A donor and its image at an impenetrable interface

Let r₁ and r₂ be the distances from z = −2 and z = 2 on the axis. An electron is kept to z > 0, with ψ = 0 on the boundary and H = −½∇² − 0.8/r₁ − 1/r₂ (its own image is neglected), in effective atomic units. Enclose E, the lowest level with L_z = 2, in the 3D continuum.

Bounds are rounded outwards (lower ones down, upper ones up), as are the least and greatest ratios before they are added. Gaps come from the printed numbers.

Removing the wall and merging the charges gives E ≥ −9/50. Dropping the image and moving the wall up to the nucleus instead gives E ≤ −1/32.

With ξ, η = (r₁ ± r₂)/4 and ψ = (x + iy)² f(ξ)g(η), 2r₁r₂(H − ε)ψ/ψ = α(ξ) + β(η), where
  αf = (1 − ξ²)f″ − 6ξf′ − (8εξ² + 7.2ξ)f,
  βg = (η² − 1)g″ + 6ηg′ + (8εη² − 0.8η)g.
For positive f and g that vanish at the wall, min α + min β ≥ 0 proves E ≥ ε, and max α + max β ≤ 0 proves E ≤ ε, since (H − ε)ψ/ψ then has one sign (Barta). Write ε = −p²/8. Put t = (ξ − 1)/(ξ + 1) in f and η = 1 − t in g, with derivatives in t from now on. The form f = e^(−pξ)(ξ + 1)^σ u(t), with σ = 3.6/p − 3, keeps α bounded. When a quotient's numerator and denominator are expanded in t^j(1 − t)^(n − j), it is a weighted mean of the ratios of their coefficients.

At p = 0.918:
  2601αu = −(2601t − 5202t² + 2601t³)u″ − (7803 − 9958.872t − 7395t²)u′ − (9399.966876 + 7003t)u,
  u = 2 + t,
  α = (−26602.933752 − 13447.094876t + 392t²)/[2601(2 + t)],
  with ratios −26602.933752/5202 ≈ −5.114, −66652.96238/13005 ≈ −5.125, −39658.028628/7803 ≈ −5.082.
  βg = −(2t − t²)g″ − (6 − 6t)g′ − (1.642724 − 2.485448t + 0.842724t²)g, and a finite β needs g″(1) = 0,
  g = (1 − t)(11 − 2t + t²) = 11 − 13t + 3t² − t³,
  β = (59.930036 − 17.374624t + 8.116416t² + 4.170896t³ − 0.842724t⁴)/(11 − 2t + t²),
  with ratios 59.930036/11 ≈ 5.448, 222.34552/42 ≈ 5.294, 315.57276/61 ≈ 5.173, 208/40 ≈ 5.200, 54/10 ≈ 5.400.
Since −5.13 + 5.17 > 0, E ≥ −0.10535.

At p = 0.908:
  51529αu = −(51529t − 103058t² + 51529t³)u″ − (154587 − 190785.328t − 150955t²)u′ − (196934.002544 + 147387t)u,
  u = 7 + 4t,
  α = (−1996886.017808 − 1056303.698176t + 14272t²)/[51529(7 + 4t)],
  with ratios −1996886.017808/360703 ≈ −5.536, −5050075.733792/927522 ≈ −5.445, −3038917.715984/566819 ≈ −5.361.
  βg = −(2t − t²)g″ − (6 − 6t)g′ − (1.624464 − 2.448928t + 0.824464t²)g,
  g = (1 − t)(37 − 5t + t² + t³) = 37 − 42t + 6t² − t⁴,
  β = (191.894832 + 2.732656t − 56.374272t² + 40.946784t³ + 1.624464t⁴ − 0.824464t⁵)/(37 − 5t + t² + t³),
  with ratios 191.894832/37 ≈ 5.186, 962.206816/180 ≈ 5.346, 1873.504672/351 ≈ 5.338, 1807.168224/344 ≈ 5.253, 884.8/170 ≈ 5.205, 180/34 ≈ 5.294.
Since −5.36 + 5.35 < 0, E ≤ −0.10305.

Polynomials fitted to flatten α and β do better, and are checked exactly. Numerical solutions guide the fits and each ε. The ranges are taken at ε ≈ E, and gaps are relative to the free level's binding 1/18 for charge 1.
degree | range of α | range of β | lower | upper | relative gap | seconds
2 | 2.4e-4 | 1.6 | −0.113 | −0.098 | 0.27 | 0.1
3 | 2.9e-7 | 0.19 | −0.1043 | −0.1028 | 0.027 | 0.1
4 | 6.8e-9 | 0.064 | −0.10432 | −0.10383 | 0.0088 | 0.1
6 | 2.1e-11 | 0.0033 | −0.104110 | −0.104084 | 4.7e-4 | 0.1
8 | 2.1e-13 | 1.6e-4 | −0.1040979 | −0.1040966 | 2.3e-5 | 0.1
11 | 1.3e-14 | 1.5e-6 | −0.104097258 | −0.104097246 | 2.2e-7 | 0.1
α and β approach the separation constants −5.279 and 5.279 (uncertified).

Varying the nucleus's z:
nucleus's z | lower | upper
1.4 | −0.103402 | −0.103401
1.8 | −0.103894 | −0.103893
2 | −0.104098 | −0.104097
2.8 | −0.104542 | −0.104541